Effective mass along ∇z from the ground state's density, in a tetragonal lattice with space group P42₁2

In the infinite continuum, H = −∇² + (∇²√ρ)/√ρ has ground state √ρ, where

ρ = 1 + 0.2 C₁ + 0.4 C₂ − 0.3 C₃
C₁ = cos z
C₂ = cos x sin z − cos y sin z
C₃ = sin 2x sin y + sin x sin 2y

The coordinates are the phases of the reciprocal basis vectors, in which ∇² = ∂x² + ∂y² + 0.25∂z². For small k along ∇z the lowest band is φ|k|². Bound φ = m/m*, which is also a mean-field condensate's superfluid fraction at this density.

Bounds are rounded outwards (lower ones down, upper ones up). Percentages come from the printed numbers.

For periodic u, the state √ρ exp(iκ(z + u)) has energy κ²J, where J = ⟨ρ|∇(z + u)|²⟩ is a mean over the cell. The best u is exact to order κ², so φ = min J/0.25. Subdividing the cell proves 0.17 ≤ ρ ≤ 1.83, so φ ≥ 0.17. By Cauchy–Schwarz, any conserved current also gives a lower bound. A uniform one gives φ ≥ 1/⟨1/ρ⟩ ≥ 0.81, and straight streamlines (Leggett) the mean of each line's harmonic mean, φ ≥ 0.88. At fixed z, ρ averages to 1 + 0.2 cos z, so the best u(z) gives the harmonic mean of that, φ ≤ 0.980.

Any u has a residual r = ∇·ρ∇(z + u), and correcting it would lower J by exactly ⟨r (−∇·ρ∇)⁻¹ r⟩. Replacing ρ there by its extremes puts the minimum between J − R/0.17 and J − R/1.83, where R = ⟨r (−∇²)⁻¹ r⟩. These nine waves are needed, with −∇²f = tf:

wave | t | mean square
f₁ = sin z | 0.25 | 1/2
f₂ = cos x cos z − cos y cos z | 1.25 | 1/2
f₃ = cos x − cos y | 1 | 1
f₄ = sin 2z | 1 | 1/2
f₅ = cos x cos 2z − cos y cos 2z | 2 | 1/2
f₆ = cos x cos y sin 2z | 3 | 1/8
f₇ = cos 2x sin 2z + cos 2y sin 2z | 5 | 1/2
f₈ = sin 2x sin y sin z + sin x sin 2y sin z | 5.25 | 1/4
f₉ = sin 3x sin y cos z − sin x sin 3y cos z | 10.25 | 1/4

∇z·∇C₁ = −0.25 f₁, ∇z·∇C₂ = 0.25 f₂ and ∇z·∇C₃ = 0. So u = 0 has r = −0.05 f₁ + 0.1 f₂ and R = 0.05²×(1/2)/0.25 + 0.1²×(1/2)/1.25 ≈ 0.009000, giving 0.788 ≤ φ ≤ 0.981, which gains nothing from below. Next vary u in f₁ and f₂.

−∇·(C₁∇f₁) = (1/4) f₄
−∇·(C₂∇f₁) = −(1/4) f₅
−∇·(C₃∇f₁) = (1/4) f₈
−∇·(C₁∇f₂) = (1/2) f₃ + (3/4) f₅
−∇·(C₂∇f₂) = (1/4) f₄ − (3/2) f₆ + (5/8) f₇
−∇·(C₃∇f₂) = (13/8) f₉

With coefficients c₁ and c₂, J = 0.25 + 0.05 c₁ − 0.1 c₂ + 0.125 c₁² + 0.625 c₂². Near its minimum, u = −0.2 f₁ + 0.08 f₂ has J ≈ 0.2410 and
r = −0.008 f₃ + 0.002 f₄ − 0.032 f₅ + 0.048 f₆ − 0.02 f₇ − 0.015 f₈ + 0.039 f₉.
Then R ≈ 0.000506 (its largest parts being 51% from f₅, 19% from f₆ and 13% from f₃), so 0.952 ≤ φ ≤ 0.963. The best u has the symmetry of ∇z·∇ρ, and all such waves up to a cutoff give:

symmetrized waves in u | J/0.25 ≤ | φ ≥ | φ ≤ | width/(1 − φ) | time
4 with t ≤ 1.25 | 0.9638 | 0.9530 | 0.9628 | 26% | 1 ms
9 with t ≤ 3.25 | 0.9623 | 0.9592 | 0.9620 | 7.3% | 5 ms
20 with t ≤ 6 | 0.9619 | 0.9605 | 0.9618 | 3.4% | 0.8 ms
44 with t ≤ 11 | 0.96162 | 0.96143 | 0.96161 | 0.47% | 1 ms
99 with t ≤ 20 | 0.961587 | 0.961541 | 0.961583 | 0.11% | 2 ms
219 with t ≤ 34.25 | 0.9615777 | 0.9615724 | 0.9615772 | 0.012% | 7 ms
421 with t ≤ 53.25 | 0.96157654 | 0.96157594 | 0.96157648 | 0.0014% | 17 ms

So 1.03995888 ≤ m*/m ≤ 1.03995947. Second order in ρ − 1 gives 1 − 0.009000/0.25, which is provably too high, by about 6.3% of 1 − φ. Along ∇x, φ lies in [0.9392, 0.9397], so that direction is heavier.

Changing the modulation gives:

ρ | second order | certified φ
1 + 0.1 C₁ + 0.2 C₂ − 0.15 C₃ | 0.9910 | [0.9908, 0.9909]
1 + 0.4 C₂ − 0.3 C₃ | 0.9840 | [0.9830, 0.9831]
1 + 0.2 C₁ − 0.3 C₃ | 0.9800 | [0.9797, 0.9798]
1 + 0.2 C₁ + 0.4 C₂ | 0.9640 | [0.9618, 0.9619]